Four neutrons in the 0j15/2 shell with a Gaussian force: bounds on the lowest I = 13 level

Four neutrons occupy one j = 15/2 orbit, a finite basis of 16 states. In MeV,
H = −2 n₀ − 0.45 n₂ − 0.24 n₄ − 0.15 n₆ − 0.1 n₈ − 0.06 n₁₀ − 0.03 n₁₂ − 0.01 n₁₄,
where n_J counts the pairs of angular momentum J = 0, 2, …, 14. The pair energies come, scaled and rounded, from an attraction ∝ exp(−r²/μ²) in even partial waves, and a repulsion half as strong in odd ones, with μ = 0.5 in units of the oscillator length. Bound E, the lowest of the four levels with total spin I = 13.

Bounds are rounded outwards (lower ones down, upper ones up), and the certificate's collected terms down. Gaps and percentages come from the printed numbers.

⟨H⟩ depends only on the mean n_J ≥ 0, so minimizing it under any conditions that every state obeys bounds E from below. There are 4·3/2 = 6 pairs, so E ≥ 6·(−2) = −12. Written as a sum over pairs, I² fixes X = 6 n₂ + 20 n₄ + 42 n₆ + 72 n₈ + 110 n₁₀ + 156 n₁₂ + 210 n₁₄ at I(I + 1) + 4·2·j(j + 1) = 182 + 510 = 692. These sum rules give −5.443, at n₀ ≈ 2.70 and n₁₄ ≈ 3.30.

The square of the rank-k multipole operator (k = 2, …, 15) can't be negative. Recoupled into pairs, it is G_k = 4 + 2 Σ R_k(J) n_J ≥ 0, with R_k(J) = −16{15/2 15/2 J; 15/2 15/2 k} (a 6j symbol). With v particles unpaired (the seniority), the quasi-spin Casimir gives n₀ = (4 − v)(14 − v)/32. Only v = 4 occurs here, so n₀ = 0.

Of these 15 inequalities the minimum violates eight. Each step imposes the violated one that raises the bound most. Only the closest runners-up are named, and bounds come from the unrounded minima.
1. Imposing n₀ ≤ 0 gives E ≥ −1.286, at n₂ = 142/51 and n₁₄ = 164/51. In its place, G₃ (which was −3.3) would give −3.797, G₇ (which was −2.5) would give −3.903 and G₁₅ (which was −1.4) would give −4.119.
2. G₃ = 4 − (881790 n₀ + 642694 n₂ + 194470 n₄ − 236642 n₆ − 400722 n₈ − 164970 n₁₀ + 294294 n₁₂ + 248430 n₁₄)/440895 is −1.87 there. Imposing G₃ ≥ 0 gives E ≥ −1.099, at n₂ ≈ 2.18, n₈ ≈ 0.901 and n₁₄ ≈ 2.92. In its place, G₅ (which was −0.92) would give −1.230.
3. G₅ = 4 − (25194 n₀ + 9386 n₂ − 8758 n₄ − 7462 n₆ + 6738 n₈ + 4914 n₁₀ − 9438 n₁₂ + 11154 n₁₄)/12597 is −0.692 there. Imposing G₅ ≥ 0 gives E ≥ −1.075, at n₂ ≈ 2.04, n₆ ≈ 0.609, n₈ ≈ 0.362 and n₁₄ ≈ 2.99.
Now all 15 hold. For a certificate, subtract the conditions with rounded multipliers, collect terms, and give all 6 pairs the lowest coefficient:
H ≥ H − 1.445 (−n₀) − 0.09576 G₃ − 0.03411 G₅ − 0.001761 (X − 692)
≥ 0.6991 − 0.2953 n₀ − 0.2956 n₂ − 0.2567 n₄ − 0.2956 n₆ − 0.2956 n₈ − 0.2763 n₁₀ − 0.2664 n₁₂ − 0.2957 n₁₄
≥ 0.6991 − 6·0.2957 ≥ −1.076. The unrounded certificate, which isn't printed, proves the stronger −1.075.
Leaving out one group at a time, the linear program falls to −3.216 without seniority and to −1.286 without the odd-rank G_k, and can spare the even-rank G_k.

Trial states in this sector bound E from above. One of greatest G₂, with n_J ≈ 0, 1.03, 0.41, 0.97, 0.51, 0.09, 0.73, 2.27, gives E ≤ −0.805. The best I = 13 vector in 27 determinants (20 ms), with n_J ≈ 0, 1.11, 0.35, 0.80, 0.58, 0.21, 0.73, 2.22, gives E ≤ −0.818. The best vector's excess of 0.258 MeV over −1.076 comes from the certificate's terms (multiplier times value in the unrounded state), led by 0.09576·1.52 for G₃ (56%), 0.03411·2.09 for G₅ (28%), 0.0293·0.734 for n₁₂ (8%) and 0.039·0.349 for n₄ (5%).

For O of the form a†a†a† (T1) or a†a†a (T2), the three-body terms of O†O + OO† ≥ 0 cancel, which leaves 40 matrix conditions on the n_J, of size ≤ 8. Step 3 violates eleven, above all T2 at rank 9/2. That one implies −82 n₀ − 43 n₂ + 120 n₄ + 107 n₆ − 5 n₈ + 11 n₁₀ + 115 n₁₂ − 39 n₁₄ ≥ 0, where step 3 has −141, and this cut alone gives −1.007. With all 40, a minimum (uncertified) has n_J ≈ 0, 1.50, 0.32, 0.72, 0.34, 0.00, 0.61, 2.51.
conditions | E ≥ | gap | time
sum rules | −5.443 | 232% | <1 ms
linear program | −1.075 | 13% | 1 ms
+ T1 | −1.075 | 13% | 30 ms
+ T2 | −0.939 | 6.1% | 90 ms
Gaps to the upper bound are shares of the 1.99 MeV spread of the pair energies. So −0.939 ≤ E ≤ −0.818 MeV, with the lower bound from the T2 row, whose own certificate isn't printed.

Adding ⟨H⟩ ≤ −0.81 and extremizing each n_J encloses its mean in the true lowest state.
J | linear program | + T1, T2
0 | 0.00 to 0.00 | 0.00 to 0.00
2 | 0.34 to 2.08 | 0.59 to 1.60
4 | 0.00 to 2.61 | 0.00 to 1.92
6 | 0.00 to 2.14 | 0.00 to 1.88
8 | 0.00 to 2.19 | 0.00 to 1.53
10 | 0.00 to 2.87 | 0.00 to 1.96
12 | 0.00 to 3.47 | 0.04 to 2.40
14 | 0.39 to 3.09 | 0.85 to 2.75
An average state has n₂ = 0.25, so the lowest one has at least 2.3 times as many J = 2 pairs.